⁶⁵Ni in the p3/2–f5/2–p1/2–g9/2 shell model with pairing and quadrupole forces, spin 5/2

⁶⁵Ni is modelled as nine neutrons outside an inert ⁵⁶Ni core, in the finite basis of the orbits 1p3/2, 0f5/2, 1p1/2 and 0g9/2 at ε = 0, 0.8, 1.1 and 3.5 MeV. They interact only through pairing of time-reversed states, with G = 0.3 MeV (so that a J = 0 pair in one orbit gains (j + ½)G), and the force −0.1 MeV·(r₁r₂/b²)² P₂(cos θ₁₂) between distinct nucleons, for oscillator orbitals of length b. Bound E, the lowest of the 3,185 levels with spin I = 5/2 and either parity.

After allowing for any numerical error, bounds are rounded outwards (lower ones down, upper ones up). Gaps come from the printed numbers, and each set of other percentages is rounded to sum to 100%, counting any unlisted rest.

Some diagonal elements of the interaction V, in MeV:
p3/2–p3/2, J = 0, 2: −1.00, 0.24
p3/2–f5/2, J = 1…4: −0.30, −0.01, 0.31, −0.08
p3/2–p1/2, J = 1, 2: 0.41, 0.08
f5/2–f5/2, J = 0, 2, 4: −1.36, −0.05, 0.23
f5/2–p1/2, J = 2, 3: −0.06, 0.28
p1/2–p1/2, J = 0: −0.30
Between J = 0 pairs in p3/2, f5/2, p1/2, g9/2, V ≈ [−1.00, −0.83, −1.00, −0.95; −0.83, −1.36, −1.00, −1.16; −1.00, −1.00, −0.30, −0.67; −0.95, −1.16, −0.67, −2.23].

Average over all determinants of (p3/2)⁴ (f5/2)⁵. Pair counts times means of the unrounded V are 6·0.035 for p3/2–p3/2, 20·0.020 for p3/2–f5/2 and 10·0.033 for f5/2–f5/2. With Σε = 4, this centroid, taken without regard to spin, is 4.94.

H is the sum over 36 pairs of V + (ε₁ + ε₂)/8, whose lowest eigenvalues are at least −3.783 (J = 0⁺), −0.577 (J = 2⁺), −0.343 (J = 0⁺) and −0.201 (J = 1⁺). So E ≥ 36·(−3.783) ≥ −136.19. By Sasaki's bound one pair state holds at most (9 − 1)/2 = 4 pairs, so filling the multiplets gives E ≥ 4·(−3.783) + 20·(−0.577) + 4·(−0.343) + 8·(−0.201) ≥ −29.66.

Minimizing ⟨H⟩ over two-body density matrices that obey necessary conditions gives a lower bound. Coupled to good angular momentum, the matrix has 65 entries, with ⟨I²⟩ = 35/4 (which fixes the spin only on average). D, Q and G require ⟨O†O⟩ ≥ 0 for O = aa, a†a† and a†a, and T1 and T2 require ⟨O†O + OO†⟩ ≥ 0 for a†a†a† and a†a†a, in blocks labelled by the rank and parity of O. Where a row's optimum clearly violates a block not yet imposed, one is named.
conditions | blocks, largest size | E ≥ | gap | violated eigenvalue | time
D | 13, 6 | −84.18 | 3598% | G(1⁺): −6.4 | 20 ms
DQ | 26, 6 | −79.15 | 3389% | G(1⁺): −3.5 | 40 ms
DG | 29, 9 | −2.10 | 192% | Q(2⁺): −0.18 | 50 ms
DQG | 42, 9 | −1.74 | 177% | T2(5/2⁻): −0.30 | 70 ms
+T1 | 63, 16 | −0.83 | 139% | T2(5/2⁻): −0.077 | 0.1 s
+T2 | 88, 50 | 0.39 | 89% | – | 0.8 s
From above, diagonalization in the better parity sector (16,763 states, 0.7 s) gives 2.53. So 0.39 ≤ E ≤ 2.53 MeV, with the lower bound from the +T2 row, whose own certificate isn't printed. Gaps to that upper bound are shares of 2.41 MeV, the trial state's gain below the centroid.

In the trial state, the DQG certificate's squares make up its gap of 4.27 MeV (G 66%, D 30%, Q 4%). Of its 16 G blocks, these matter most. Listed, from unrounded values, are the lowest eigenvalue at the DQ optimum, the MeV lost if the block is dropped, its squares' value in the trial state, and the main transitions in its leading square (where that is well determined).
block | eigenvalue | loss | value | transitions
(1⁺) | −3.50 | 3.0 | 0.81 | 40% f5/2→p3/2, 33% p3/2→p3/2, 17% p3/2→f5/2
(3⁺) | −3.50 | 1.1 | 0.42 | 98% g9/2→g9/2
(3⁻) | −1.44 | 0.73 | 0.47 | 69% g9/2→p3/2, 24% g9/2→f5/2, 5% p3/2→g9/2
(2⁻) | −1.99 | 0.58 | 0.21 | 91% g9/2→f5/2, 9% f5/2→g9/2
(4⁻) | −1.41 | 0.34 | 0.32 | 60% g9/2→p1/2, 23% g9/2→p3/2, 10% g9/2→f5/2
(5⁻) | −1.41 | 0.12 | 0.07 | 61% g9/2→p1/2, 19% g9/2→f5/2, 12% g9/2→p3/2
(2⁺) | −3.50 | 0.12 | 0.26 | 47% f5/2→p3/2, 14% f5/2→p1/2, 13% p1/2→p3/2
(0⁺) | 0.84 | 0.10 | 0.25 | –

The orbits' occupations (uncertified), and the number of pairs in the fullest J = 0 state:
optimum | p3/2 | f5/2 | p1/2 | g9/2 | pairs
DQ | 2.00 | 3.00 | 1.00 | 3.00 | 23.07
DQG | 2.21 | 2.95 | 0.82 | 3.02 | 2.37
+T1 | 2.69 | 3.33 | 0.77 | 2.21 | 2.43
+T2 | 3.01 | 3.68 | 0.71 | 1.61 | 2.25
diagonalization | 3.25 | 3.85 | 0.70 | 1.20 | 1.74

The lowest level of each of these spins, with the same H, has these two lower bounds and upper bound:
I | DQG | +T2 | E ≤
1/2 | −1.93 | 0.16 | 3.04
3/2 | −1.86 | 0.24 | 2.91
5/2 | −1.74 | 0.39 | 2.53
7/2 | −1.58 | 0.61 | 5.14
9/2 | −1.36 | 0.92 | 3.01
11/2 | −1.09 | 1.31 | 5.53
13/2 | −0.78 | 1.79 | 5.44
These figures can't order I = 1/2, 3/2, 7/2, 9/2, 11/2 or 13/2 against I = 5/2.